The ground-state spin of Fe₈ as a sulfide-bridged trigonal prism with both ends capped

All 8 sites are Fe²⁺ (s = 2). H = Σ J Sᵢ·Sⱼ over 15 bonds (model values, cm⁻¹):
J = 100 on 2–3, 2–4, 2–5, 3–4, 3–6, 4–7, 5–6, 5–7, 6–7
J = 50 on 1–2, 1–3, 1–4, 5–8, 6–8, 7–8
Without diagonalizing, which total spin from 0 to 16 has the least energy E(S)? M is the total Sᶻ.

Bounds are rounded outwards (lower ones down, upper ones up) unless marked “about”. Differences and the percentage come from the printed bounds.

Lieb–Mattis fails on the loop 1–2–3–1, with its 3 antiferromagnetic bonds. A best collinear state turns 3, 4, 5, 8 down and frustrates 1–2, 3–4, 5–8, 6–7, for an energy −4800 + 2×1200 = −2400 and |M| = 0.

S(A) sums the spins on the sites A, and a ⊗ b → c gives the sizes of two spins and of their sum. In a coupled state Sᵢ acts as gᵢS(A) (projection theorem), with g = 1 at first. Joining A to B adds the energy K times the product S(A)·S(B), where K = Σ J gᵢgⱼ over the bonds between them:
  Align S(1,7) to 4: g = 1/2.
  Align S(2,6) to 4: g = 1/2.
  Align S(3,5) to 4: g = 1/2.
  Align S(4,8) to 4: g = 1/2.
  S(2,6) with S(3,5), 4 ⊗ 4 → 0: product (0 − 20 − 20)/2 = −20, K = 4×100×(1/2)×(1/2) = 100, energy −2000.
  S(1,7) with S(4,8), 4 ⊗ 4 → 0: product (0 − 20 − 20)/2 = −20, K = 2×50×(1/2)×(1/2) + 100×(1/2)×(1/2) = 50, energy −1000.
So min E ≤ −2000 − 1000 = −3000, with S = 0. A matrix-product state certifies E(0) ≤ −3166.8. Any sector with a lower bound above that is out.

Split H − 300M into solvable pieces, whose minima add up to a lower bound. M′ is a piece's own M:
  100 S₂·S₅ − 100M′ is least at 2 ⊗ 2 → 0: 100×(−6) − 100×0 = −600; likewise S₃·S₆ and S₄·S₇
  25 S(2,3,4)² − 50M′ is least at spin 0: 25×0 − 50×0 = 0; likewise S(5,6,7)²
  25 S(1,2,3,4)² − 150M′ is least at spin 2: 25×6 − 150×2 = −150; likewise S(5,6,7,8)²
Bonds in several pieces get their full J: 2×50 = 100 on 2–3 (and bonds equivalent by symmetry). The pieces' fields total 150 on 1, 8; 150 + 100 + 50 = 300 on 2…7. The field missing on single spins costs at most 2×150×2 = 600. Subtract the squares' s(s+1) terms, 2100. The sum is −3×600 − 2×150 − 600 − 2100 = −4800, so at M = S, E(S) ≥ −4800 + 300S. That reaches −3166.8 at S ≈ 5.44, and excludes S ≥ 6.

A moment bound minimizes ⟨H⟩ requiring only ⟨O†O⟩ ≥ 0 for spin polynomials O of a given degree (at degree 3, scalars and vectors on connected sites), and that S² acts as S(S+1) in the moments used. Optimality adds two facts about a sector's lowest state: ⟨[H, Sᵢ·Sⱼ×Sₖ]⟩ = 0, and ⟨[O, [H, O]]⟩ ≥ 0 for O = Σ c Sᵢ·Sⱼ. Certified bounds on E(S) (costs are for S = 0), with a dash where one wasn't run:
S | multiplets | degree 1 (6 moments, <0.1 s) ≥ | degree 2 (59, <0.1 s) ≥ | + optimality (59, 0.1 s) ≥ | + degree 3 (305, 0.7 s) ≥ | trial ≤
0 | 1085 | −3750.1 | −3233.7 | −3212.5 | −3171.2 | −3166.8
1 | 3080 | −3741.0 | −3224.4 | −3204.2 | −3162.3 | −3153.7
2 | 4600 | −3722.8 | −3204.8 | −3182.9 | −3140.1 | –
3 | 5460 | −3695.5 | −3171.4 | −3147.0 | – | –
4 | 5620 | −3644.7 | −3106.8 | – | – | –
5 | 5180 | −3515.3 | −2918.1 | – | – | –
The spins not listed are already excluded.

Degree 1 removes none; degree 2 removes S = 4 and 5; optimality removes S = 3; degree 3 removes S = 1 and 2. E(0) is enclosed to 4.4 cm⁻¹ (0.14% of 3166.8). So the ground state has S = 0, as the collinear state suggests. The lowest level of another spin lies between −3162.3 + 3166.8 = 4.5 and −3153.7 + 3171.2 = 17.5 cm⁻¹ higher. In H − hM, no higher spin crosses before h = 4.5 cm⁻¹, about 4.8 T at g = 2 (0.9337 cm⁻¹ per tesla).

Uncertified, symmetrized ⟨Sᵢ·Sⱼ⟩ at S = 0 in the last relaxation (trial state in brackets), for one bond of each symmetry class: −1.07 (−1.06) on 1–2, −2.19 (−2.18) on 2–3, −5.13 (−5.13) on 2–5.